Temple's inequality for the Bose–Hubbard model on a graph of eight sites and twelve bonds

The bonds ⟨ij⟩ are 1–2, 1–3, 2–4, 2–5, 2–6, 3–4, 3–5, 3–6, 5–7, 5–8, 6–7, 6–8. N bosons have H = −Σ t(bᵢ†bⱼ + bⱼ†bᵢ) + Σ U nᵢ(nᵢ − 1)/2. Enclose the lowest eigenvalue E₀ for
  (a) N = 2; t = 3; U = 2
  (b) N = 2; t = 1 on 2–5, 2–6, 3–5, 3–6 and 2 elsewhere; U = 8 on sites 1, 4, 7, 8 and 2 elsewhere

Bounds on energies and overlaps are rounded outwards (lower ones down, upper ones up). Percentages come from the rounded numbers as printed.

(a) Use the symmetric wavefunction ψ of the N positions, labelled by the sites' occupations. A hop from a site with n bosons then carries a factor n. No off-diagonal element is positive, so by Perron–Frobenius some ground state is nonnegative and has every symmetry. Up to the site permutations (1 7 4 8)(2 5 3 6), (1 4) and (2 3), the amplitudes (with their weights) are ψ₁ on 20000000 (4), ψ₂ on 11000000 (16), ψ₃ on 10010000 (4), ψ₄ on 10001000 (16), ψ₅ on 10000010 (8), ψ₆ on 02000000 (4), ψ₇ on 01100000 (4), ψ₈ on 01001000 (8). The weight w counts the configurations that share an amplitude, times N!/Π nᵢ!. H is symmetric for the squared norm Σ wψ², and ⟨H⟩ = Σ wψ(Hψ)/Σ wψ². On the amplitudes, H acts as
  (Hψ)₁ = 2ψ₁ − 12ψ₂
  (Hψ)₂ = −3ψ₁ − 3ψ₃ − 6ψ₄ − 3ψ₆ − 3ψ₇
  (Hψ)₃ = −12ψ₂
  (Hψ)₄ = −6ψ₂ − 6ψ₅ − 6ψ₈
  (Hψ)₅ = −12ψ₄
  (Hψ)₆ = −12ψ₂ + 2ψ₆ − 12ψ₈
  (Hψ)₇ = −12ψ₂ − 12ψ₈
  (Hψ)₈ = −12ψ₄ − 6ψ₆ − 6ψ₇

Delete row and column 8. What is left maps (3, 4, 4, 3, 3, 3, 4) to (−42, −60, −48, −42, −36, −42, −48), so none of its levels is below the smallest entry-by-entry ratio of the second vector to the first (Barta). By interlacing, the second level of these equations is at least β = −15. Then ⟨(H − E₀)(H − β)⟩ ≥ 0 gives E₀ ≥ ⟨H⟩ − σ²/(β − ⟨H⟩), for a state of variance σ² with ⟨H⟩ < β (Temple), while E₀ ≤ ⟨H⟩.

ψ = (1, 2, 1, 2, 1, 3, 3, 3) has Hψ = (−22, −36, −24, −36, −24, −54, −60, −60), and
  ⟨ψ|ψ⟩ = 4 + 64 + 4 + 64 + 8 + 36 + 36 + 72 = 288
  ⟨ψ|Hψ⟩ = −88 − 1152 − 96 − 1152 − 192 − 648 − 720 − 1440 = −5488
  ⟨Hψ|Hψ⟩ = 1936 + 20736 + 2304 + 20736 + 4608 + 11664 + 14400 + 28800 = 105184
So ⟨H⟩ = −5488/288 = −343/18 ≤ −19.0555 and σ² = 105184/288 − (5488/288)² ≈ 2.1080. In terms of the three sums, Temple's bound is (β⟨ψ|Hψ⟩ − ⟨Hψ|Hψ⟩)/(β⟨ψ|ψ⟩ − ⟨ψ|Hψ⟩), so E₀ ≥ [−15·(−5488) − 105184]/[−15·288 + 5488] = −1429/73 ≥ −19.5754.

ψ = (4, 8, 5, 8, 5, 12, 13, 13) has Hψ = (−88, −150, −96, −156, −96, −228, −252, −246), and
  ⟨ψ|ψ⟩ = 64 + 1024 + 100 + 1024 + 200 + 576 + 676 + 1352 = 5016
  ⟨ψ|Hψ⟩ = −1408 − 19200 − 1920 − 19968 − 3840 − 10944 − 13104 − 25584 = −95968
  ⟨Hψ|Hψ⟩ = 30976 + 360000 + 36864 + 389376 + 73728 + 207936 + 254016 + 484128 = 1837024
So ⟨H⟩ = −95968/5016 ≤ −19.1323 and σ² = 1837024/5016 − (95968/5016)² ≈ 0.1850. Then E₀ ≥ [−15·(−95968) − 1837024]/[−15·5016 + 95968] ≥ −19.1772. This state's squared overlap with the ground state is at least (β − ⟨H⟩)/(β − E₀) (Eckart), and so by the lower bound at least 0.989.

Hence −19.1772 ≤ E₀ ≤ −19.1323, a gap of 0.23% of the trial energy's depth below the best unsymmetrized configuration (at 0). Numerically (uncertified) E₀ ≈ −19.1397, so the lower bound has 84% of the slack.

(b) Now
  (Hψ)₁ = 8ψ₁ − 8ψ₂
  (Hψ)₂ = −2ψ₁ − 2ψ₃ − 2ψ₄ − 2ψ₆ − 2ψ₇
  (Hψ)₃ = −8ψ₂
  (Hψ)₄ = −2ψ₂ − 4ψ₅ − 4ψ₈
  (Hψ)₅ = −8ψ₄
  (Hψ)₆ = −8ψ₂ + 2ψ₆ − 4ψ₈
  (Hψ)₇ = −8ψ₂ − 4ψ₈
  (Hψ)₈ = −8ψ₄ − 2ψ₆ − 2ψ₇

Delete row and column 8. What is left maps (1, 2, 2, 1, 1, 2, 2) to (−8, −16, −16, −8, −8, −12, −16), so β = −8.

ψ = (1, 3, 2, 3, 3, 3, 4, 4) has Hψ = (−16, −26, −24, −34, −24, −34, −40, −38), and
  ⟨ψ|ψ⟩ = 4 + 144 + 16 + 144 + 72 + 36 + 64 + 128 = 608
  ⟨ψ|Hψ⟩ = −64 − 1248 − 192 − 1632 − 576 − 408 − 640 − 1216 = −5976
  ⟨Hψ|Hψ⟩ = 1024 + 10816 + 2304 + 18496 + 4608 + 4624 + 6400 + 11552 = 59824
So ⟨H⟩ = −5976/608 = −747/76 ≤ −9.8289 and σ² = 59824/608 − (5976/608)² ≈ 1.7865. Then E₀ ≥ [−8·(−5976) − 59824]/[−8·608 + 5976] = −1502/139 ≥ −10.8058.

ψ = (5, 11, 9, 13, 10, 13, 15, 16) has Hψ = (−48, −110, −88, −126, −104, −126, −152, −160), and
  ⟨ψ|ψ⟩ = 100 + 1936 + 324 + 2704 + 800 + 676 + 900 + 2048 = 9488
  ⟨ψ|Hψ⟩ = −960 − 19360 − 3168 − 26208 − 8320 − 6552 − 9120 − 20480 = −94168
  ⟨Hψ|Hψ⟩ = 9216 + 193600 + 30976 + 254016 + 86528 + 63504 + 92416 + 204800 = 935056
So ⟨H⟩ = −94168/9488 ≤ −9.9249 and σ² = 935056/9488 − (94168/9488)² ≈ 0.0466. Then E₀ ≥ [−8·(−94168) − 935056]/[−8·9488 + 94168] ≥ −9.9492. This state's squared overlap with the ground state is at least 0.987.

Hence −9.9492 ≤ E₀ ≤ −9.9249, a gap of 0.24% of the trial energy's depth below the best unsymmetrized configuration (at 0). Numerically E₀ ≈ −9.9281, so the lower bound has 87% of the slack.